First stop band for sound in a laminate of four layers

Longitudinal waves cross an infinite laminate of period 1, obeying −(p u′)′ = λ w u with λ = (2πν)². Its layers have thicknesses d = 0.3, 0.1, 0.5 and 0.1, moduli p = 4, 5, 20 and 20, and densities w = 8, 5, 1.5 and 1. Bound the frequencies ν₁ and ν₂ at the edges of the first gap.

Bounds are rounded outwards (lower ones down, upper ones up). Percentages come from the printed numbers, and those after “at least” are rounded down.

The edges are the two lowest antiperiodic eigenvalues λⱼ = 1/xⱼ, and by Hadamard's theorem the period's transfer matrix has (2 + tr T)/4 = Π(1 − λxⱼ). A layer with r = d/p, m = wd and φ² = λrm multiplies (u, pu′) by [[cos φ, r sin φ/φ], [−λm sin φ/φ, cos φ]]. The running product T is a power series with exact rational coefficients, shown here cut short and rounded:

through layer | r | m | T₁₁ | T₁₂ | T₂₁ | T₂₂
1 | 0.075 | 2.4 | 1 − 0.09λ + 0.00135λ² | 0.075 − 0.00225λ | −2.4λ + 0.072λ² | 1 − 0.09λ + 0.00135λ²
2 | 0.02 | 0.5 | 1 − 0.143λ + 0.0033242λ² | 0.095 − 0.0044583λ | −2.9λ + 0.12983λ² | 1 − 0.1325λ + 0.0029917λ²
3 | 0.025 | 0.75 | 1 − 0.224875λ + 0.0081518λ² | 0.12 − 0.0087396λ | −3.65λ + 0.26661λ² | 1 − 0.213125λ + 0.0078149λ²
4 | 0.005 | 0.1 | 1 − 0.243375λ + 0.0095427λ² | 0.125 − 0.0098356λ | −3.75λ + 0.29002λ² | 1 − 0.225375λ + 0.0087432λ²

The full, unrounded product has
(2 + tr T)/4 ≈ 1 − 0.1171875 λ + 0.004571454 λ² − 7.131032×10⁻⁵ λ³ + 5.957224×10⁻⁷ λ⁴ − 3.095835×10⁻⁹ λ⁵ + …

The xⱼ are the Green's operator's eigenvalues, all positive, and Newton's identities give its traces sₙ = Σ xⱼⁿ:
s₁ = Σr Σm/4 = 0.125×3.75/4 = 0.1171875
s₂ ≈ 0.1171875 s₁ − 0.004571454 × 2 ≈ 0.004590002
s₃ ≈ 0.1171875 s₂ − 0.004571454 s₁ + 7.131032×10⁻⁵ × 3 ≈ 0.0002161046
s₄ ≈ 0.1171875 s₃ − 0.004571454 s₂ + 7.131032×10⁻⁵ s₁ − 5.957224×10⁻⁷ × 4 ≈ 1.031556×10⁻⁵
s₅ ≈ 0.1171875 s₄ − 0.004571454 s₃ + 7.131032×10⁻⁵ s₂ − 5.957224×10⁻⁷ s₁ + 3.095835×10⁻⁹ × 5 ≈ 4.939249×10⁻⁷

Since x₁ ≤ s₁, ν₁ ≥ 0.464 (Lyapunov, Krein). The ratio sₙ/sₙ₋₁ bounds x₁ from below, being a weighted mean of the xⱼ. Likewise the roots of (s₃ − xs₂)(s₅ − xs₄) = (s₄ − xs₃)² are Ritz values, and bound x₁ and x₂ from below. From these s₂ to s₅, x² − 0.0585195x + 0.000507792 ≈ 0, so x₁ ≥ 0.047923 and x₂ ≥ 0.0105. Each leaves less of s₅ for the other: x₁⁵ + x₂⁵ ≤ s₅, with x₂ ≤ x₁, gives x₁ ≤ 0.054792 and x₂ ≤ 0.0475. The exact traces confirm all four. Without rounding, in terms of ν = 1/(2π√x), and ending at other traces, against a true gap of about 0.03267 (uncertified, from the roots of 2 + tr T):

last trace | ν₁ | ν₂ | share of the gap proved
1 | ≥ 0.464 | ≥ 0.657 | none
2 | [0.611, 0.805] | ≥ 0.727 | none
3 | [0.649, 0.734] | ≥ 0.729 | none
4 | [0.668, 0.729] | [0.730, 2.822] | 3.06%
5 | [0.679, 0.728] | [0.730, 1.547] | 6.12%
6 | [0.689, 0.726] | [0.731, 0.901] | 15.3%
7 | [0.707, 0.720] | [0.738, 0.763] | 55.1%
8 | [0.7136, 0.7152] | [0.7454, 0.7487] | 92.4%
9 | [0.71429, 0.71446] | [0.74685, 0.74723] | 99.1%

Nine traces take 23 ms and forbid 0.71446 < ν < 0.74685, a band 4.4% as wide as its central frequency. By their upper bounds, the two edges supply at least 42% and 38% of s₁, and 56% and 43% of s₃. The travel time is Σ√(rm) ≈ 0.4243 + 0.1000 + 0.1369 + 0.02236, so Bragg's condition gives ν ≈ 0.731, inside the gap.